Error bounds on the N1–N2 π bond order in 1H-1,2,3-triazole

1H-1,2,3-Triazole, C₂H₃N₃, is the planar ring NH–N–N–CH–CH, numbered 1 to 5 in that order. The ring atoms lie on a circle in the yz plane, with z pointing from its centre to N1 and numbers increasing from +z towards +y, and outside bonds are radial. It has N1–N2 = 1.34, N2–N3 = 1.29, N3–C4 = 1.36, C4–C5 = 1.38, C5–N1 = 1.35, N–H = 1.01 and C–H = 1.09 Å. Ĥ is the Coulomb Hamiltonian of 6 π electrons (30 more are frozen) in 5 orbitals: π₁² π₂² π₃² of Hartree–Fock (RHF) in cc-pVDZ, and the 2 virtual π combinations closest to the STO-3G space. Its rounded integrals define a finite-basis problem, not the continuum one. Energies are in mEh, with totals counted from E(RHF) = −240.786 Eh. The Fock levels are π₁ −641 (38% on N1), π₂ −422 (41% on N3), π₃ −357 (36% on C4), π₄ 228 (37% on N2) and π₅ 318 (45% on C4). Percentages are uncertified weights of orbitals on atoms and, below, of vectors in excitations i → a of the RHF determinant (only the largest are listed).

ψ is the lowest of 50 ¹A′ states (in Cs), and A is the N1–N2 π bond order, ½(u†v + v†u) summed over spin, for their atomic p_x orbitals u and v. Operators are projected on these states. Atomic orbitals are the valence STO-3G functions, projected on the active orbitals and Löwdin-orthogonalized. Enclose ⟨A⟩ in ψ from the means E, a and standard deviations σ, Δ of Ĥ, A in trial states φ: Ritz vectors in the Hartree–Fock determinant's Krylov spaces. A sharp floor under the second level may be used. Bounds are rounded outwards. Widths are taken from the printed bounds; other table entries, intermediate steps and diagnostics use unrounded values.

As an exception, ratios quoted in the text come from the printed numbers. Bounds on sin θ and the margin after ± are rounded up, and the worst-case cos θ down.

The one-electron matrix of A has the rounded eigenvalues −0.5, 0 (×3), 0.5. Filling the unrounded ones from either end with 3 pairs gives A₋ = −1 ≤ A ≤ A₊ = 1. Shell by shell, RHF gives 2×0.3130 (π₁) − 2×0.1409 (π₂) + 2×0.0794 (π₃) ≈ 0.503. The determinant's Δ² = 2×0.237² (π₂ → π₄) + 2×0.0944² (π₁ → π₅) + 2×0.0756² (π₃ → π₄) + 2×0.0714² (π₁ → π₄) + 2×0.0507² (π₂ → π₅) + 2×0.0466² (π₃ → π₅) ≈ 0.402², and its σ² = 222² is 16% π₂² → π₄², 15% π₃² → π₅² and 13% π₂ π₃ → π₄ π₅. The second ¹A′ level (35% π₃ → π₄), rounded down, is β = 249. A verified Cholesky factorization of Ĥ − β plus a rank-one term proves that only ψ lies below it (this step needs the whole matrix, and is not timed below).

Write ψ = φ cos θ + χ sin θ, with χ ⊥ φ. Any admixture of levels above β adds to the spread of φ's energy, so (Temple, Eckart) tan θ ≤ σ/(β − E), which for Krylov 2 is 74.71/(249 + 52.1): at worst, sin θ = 0.2409 and cos θ = 0.9705. If B ⪰ 0 has mean b in φ, Cauchy–Schwarz gives ⟨B⟩ ≥ ⟨ψ|B|φ⟩²/b ≥ (b cos θ − Δ sin θ)²/b for a positive bracket (Weinhold). Here a = 0.484 and Δ = 0.4129. For B = A + 1 the bracket is 1.484×0.9705 − 0.4129×0.2409 = 1.341, so ⟨A⟩ ≥ −1 + 1.341²/1.484 ≈ 0.21. For B = 1 − A the bracket is 0.516×0.9705 − 0.4129×0.2409 = 0.401, so ⟨A⟩ ≤ 1 − 0.401²/0.516 ≈ 0.69. Without Δ, the bound a ± (A₊ − A₋) sin θ = 0.484 ± 0.482 is 2.0 times as wide.

The same steps for each trial state, with the milliseconds taken to find it, give:
φ | dimension | ms | E | σ | a | Δ | sin θ ≤ | lower | upper
RHF | 1 | <0.1 | 0.0 | 222 | 0.503 | 0.402 | 0.666 | −0.52 | 0.98
Krylov 2 | 2 | 0.3 | −52.1 | 74.7 | 0.484 | 0.413 | 0.241 | 0.21 | 0.69
Krylov 4 | 4 | 0.4 | −56.5 | 12.3 | 0.485 | 0.407 | 0.0403 | 0.450 | 0.519
Krylov 6 | 6 | 0.5 | −56.6 | 2.58 | 0.486 | 0.404 | 0.00844 | 0.478 | 0.493
Krylov 8 | 8 | 0.6 | −56.6 | 0.457 | 0.4849 | 0.405 | 0.00150 | 0.4837 | 0.4862
Krylov 12 | 12 | 0.7 | −56.6 | 0.0255 | 0.48488 | 0.405 | 8.34×10⁻⁵ | 0.48480 | 0.48495

The RHF value, 0.502959, is first excluded by Krylov 6, and Krylov 12 proves that correlation in this space lowers ⟨A⟩ by 0.01800 to 0.01816. The width at Krylov 12 is 0.83% of 0.0181, the distance from RHF's 0.5030 to the uncertified true 0.4849.

Diagonalization (uncertified) gives E₀ = −56.64 and ⟨A⟩ = 0.484870, and locates the slack. For some of the trial states, the table compares the bound on sin θ that an exact E₀ would allow with the true value, and then shows what the error χ is made of and how much it changes ⟨A⟩:
φ | E − E₀ | Eckart's √((E − E₀)/(β − E₀)) | true sin θ | χ | unsigned cosine of χ and (A − a)φ | linear term, sin 2θ ⟨χ, Aφ⟩ | ⟨A⟩ − a
Krylov 2 | 4.5 | 0.13 | 0.070 | 77% doubles | 0.053 | 0.0030 | 0.0013
Krylov 4 | 0.14 | 0.022 | 0.015 | 54% doubles | 0.018 | −0.00022 | −0.00035
Krylov 6 | 0.0075 | 0.0050 | 0.0037 | 80% singles | 0.25 | −0.00073 | −0.00074
Krylov 8 | 0.00025 | 0.00090 | 0.00070 | 49% singles | 0.12 | −6.6×10⁻⁵ | −6.6×10⁻⁵

At Krylov 4, the bound on sin θ is 2.7 times the truth: it allows for an error only 306 above E₀, while the root-mean-square excitation is 847. For Krylov 4, (A − a)φ is 84% singles and χ mainly doubles, and taking the two as parallel overstates the linear term 56-fold.

With Krylov 12's sin θ ≤ 8.34×10⁻⁵, the same quantity at some other places is bounded too:
place | range | RHF | a | Δ | lower | upper
N2–N3 | [−1, 1] | 0.7451 | 0.69351 | 0.435 | 0.69343 | 0.69358
N3–C4 | [−1, 1] | 0.5783 | 0.54664 | 0.466 | 0.54656 | 0.54672
C4–C5 | [−1, 1] | 0.7552 | 0.72194 | 0.416 | 0.72187 | 0.72201
C5–N1 | [−1, 1] | 0.5468 | 0.51906 | 0.426 | 0.51899 | 0.51914

This proves the order N1–N2 < C5–N1 < N3–C4 < N2–N3 < C4–C5.